Ground-state bootstrap of a loop of three Josephson junctions

Superconducting islands 1 and 2 and the ground, 0, are joined by the junctions 1–0, 1–2 (area 2, flux phase π) and 2–0 (area 0.75). A junction of the default area, 1, has capacitance C and Josephson energy 0.5, in units of e²/2C. A further capacitance 0.5C joins 1–2. H = 4nᵀc⁻¹n + V, where c is the capacitance matrix in units of C, nⱼ = −i ∂/∂φⱼ counts Cooper pairs, with no cut-off, and
  V = −0.5 cos φ₁ − 0.375 cos φ₂ + cos(φ₁ − φ₂).
Bound the ground energy E₀ on both sides.

Bounds, including derived ones, are rounded outwards (lower ones down, upper ones up). Gaps and growth factors come from the printed numbers, and keep two significant digits.

Here c = [3.5, −2.5; −2.5, 3.25], so the charging energy is (104n₁² + 160n₁n₂ + 112n₂²)/41. The ground state is invariant under (φ₁, φ₂) → (−φ₁, −φ₂). For an angle θ, write i[H, θ] = 2κm with [θ, m] = i, and V′ = i[m, V]. The stationarity of m sin tθ is the recursion 2κt⟨m cos tθ m⟩ = ⟨V′ sin tθ⟩ − ½κt³⟨cos tθ⟩. For instance, at t = 1:
  θ = φ₁: κ = 104/41, m = (13n₁ + 10n₂)/13, V′ = (26 sin φ₁ + 15 sin φ₂ − 12 sin(φ₁ − φ₂))/52
    ⟨m cos θ m⟩ = (1066 − 5408⟨cos φ₁⟩ − 492⟨cos φ₂⟩ − 1066⟨cos 2φ₁⟩ − 615⟨cos(φ₁ + φ₂)⟩ + 615⟨cos(φ₁ − φ₂)⟩ + 492⟨cos(2φ₁ − φ₂)⟩)/21632
  θ = φ₁ − φ₂: κ = 56/41, m = (3n₁ − 4n₂)/7, V′ = (3 sin φ₁ − 3 sin φ₂ − 14 sin(φ₁ − φ₂))/14
    ⟨m cos θ m⟩ = (−574 + 123⟨cos φ₁⟩ + 123⟨cos φ₂⟩ − 784⟨cos(φ₁ − φ₂)⟩ − 123⟨cos(2φ₁ − φ₂)⟩ − 123⟨cos(φ₁ − 2φ₂)⟩ + 574⟨cos(2φ₁ − 2φ₂)⟩)/3136
  θ = φ₂: κ = 112/41, m = (5n₁ + 7n₂)/7, V′ = (20 sin φ₁ + 21 sin φ₂ + 16 sin(φ₁ − φ₂))/56
    ⟨m cos θ m⟩ = (861 − 656⟨cos φ₁⟩ − 6272⟨cos φ₂⟩ − 820⟨cos(φ₁ + φ₂)⟩ + 820⟨cos(φ₁ − φ₂)⟩ − 861⟨cos 2φ₂⟩ + 656⟨cos(φ₁ − 2φ₂)⟩)/25088

For a real periodic F, H is the local energy ε = (H exp F)/exp F plus a positive form in the operators ∂ⱼ − ∂ⱼF. Take
  F = 0.15 cos φ₁ + 0.09 cos φ₂ − 0.45 cos(φ₁ − φ₂)
  ∂₁F = −0.15 sin φ₁ + 0.45 sin(φ₁ − φ₂)
  ∂₂F = −0.09 sin φ₂ − 0.45 sin(φ₁ − φ₂)
  ε = (−36468 − 18020 cos φ₁ − 18375 cos φ₂ + 5850 cos 2φ₁ + 5400 cos(φ₁ + φ₂) + 73600 cos(φ₁ − φ₂) + 2268 cos 2φ₂ − 8100 cos(2φ₁ − φ₂) − 6480 cos(φ₁ − 2φ₂) + 28350 cos(2φ₁ − 2φ₂))/205000
A sum of squares proves ε ≥ −0.46, so E₀ ≥ −0.46. With more harmonics,
  F = 0.15 cos φ₁ + 0.1 cos φ₂ − 0.56 cos(φ₁ − φ₂) − 0.02 cos(2φ₁ − 2φ₂)
  ε = (−52778 − 15540 cos φ₁ − 10795 cos φ₂ + 5850 cos 2φ₁ + 6000 cos(φ₁ + φ₂) + 35928 cos(φ₁ − φ₂) + 2800 cos 2φ₂ − 9440 cos(2φ₁ − φ₂) − 8240 cos(φ₁ − 2φ₂) + 21504 cos(2φ₁ − 2φ₂) − 720 cos(3φ₁ − 2φ₂) − 640 cos(2φ₁ − 3φ₂) + 6272 cos(3φ₁ − 3φ₂) + 224 cos(4φ₁ − 4φ₂))/205000
Now ε ≥ −0.416, so E₀ ≥ −0.416.

At level L, an operator O combines products of up to L of V's exponentials, and of up to L − 1 with one nⱼ. Every state has ⟨O†O⟩ ≥ 0, and the ground state is stationary and has ⟨O†[H, O]⟩ ≥ 0 too. The least and greatest ⟨H⟩ that they allow bound E₀, by exactly checked semidefinite duals. The gap is from the lower bound to the best trial energy, relative to the energy gained from V, −E₀ ≈ 0.337.

L | operators | lower, from ⟨O†O⟩ alone | lower | upper | gap | seconds
1 | 9 | −0.456 | −0.392 | none | 0.16 | 0.08
2 | 33 | −0.3452 | −0.33721 | 0.467 | 3.7×10⁻⁴ | 0.4
3 | 75 | −0.33769 | −0.337085147 | 0.350 | 3.6×10⁻⁸ | 4

Trial states give E₀ ≤ −0.055 (a product state) and E₀ ≤ −0.337085135 (all |nⱼ| ≤ 15). The bootstrap's upper bound can't pass about 0.23, the ground energy with n shifted by (0, 0.5), whose commutators are the same. With constraints left out at level 2:

restriction | lower | distance from the best trial energy grows by
no exponential multiplies an nⱼ | −0.3463 | ×74
only multiples of one term's angle | −0.33747 | ×3.1
no product of two exponentials | −0.349 | ×95
no new operator uses φ₁ − φ₂ | −0.362 | ×200
no new operator uses φ₂ | −0.3384 | ×11

The constraints bound other means too. The last two columns are uncertified.

mean of | certified at level 2, with ⟨H⟩ ≤ the trial energy | an optimum of ⟨O†O⟩ ≥ 0 at level 1 | product state
cos φ₁ | [0.1058, 0.1087] | 0.18 | 0.16
cos(φ₁ − φ₂) | [−0.5145, −0.5045] | −0.57 | 0.013
cos φ₂ | [0.0176, 0.0209] | 0.015 | 0.077
n₁² | [0.1579, 0.1645] | 0.14 | 0.013
n₁n₂ | [−0.1561, −0.1493] | −0.13 | 0 within 10⁻⁴
n₂² | [0.1505, 0.1572] | 0.13 | 0.0030

O = −0.2 sin φ₁ + 0.1 sin φ₂ − sin(φ₁ − φ₂) has zero mean, ⟨O[H, O]⟩ ≤ 0.846 and ⟨O²⟩ ≥ 0.509, so E₁ − E₀ ≤ 1.663 (diagonalization gives 1.537). With a flux phase of 0 on junction 1–2 instead, level 2 and a trial state put E₀ in [−0.42706, −0.42678], lower by at least 0.0896. With a flux phase of π/2 on junction 1–2 instead, level 2 and a trial state put E₀ in [−0.38354, −0.38334], lower by at least 0.0462. Second-order perturbation theory gives −0.441, which is provably too low.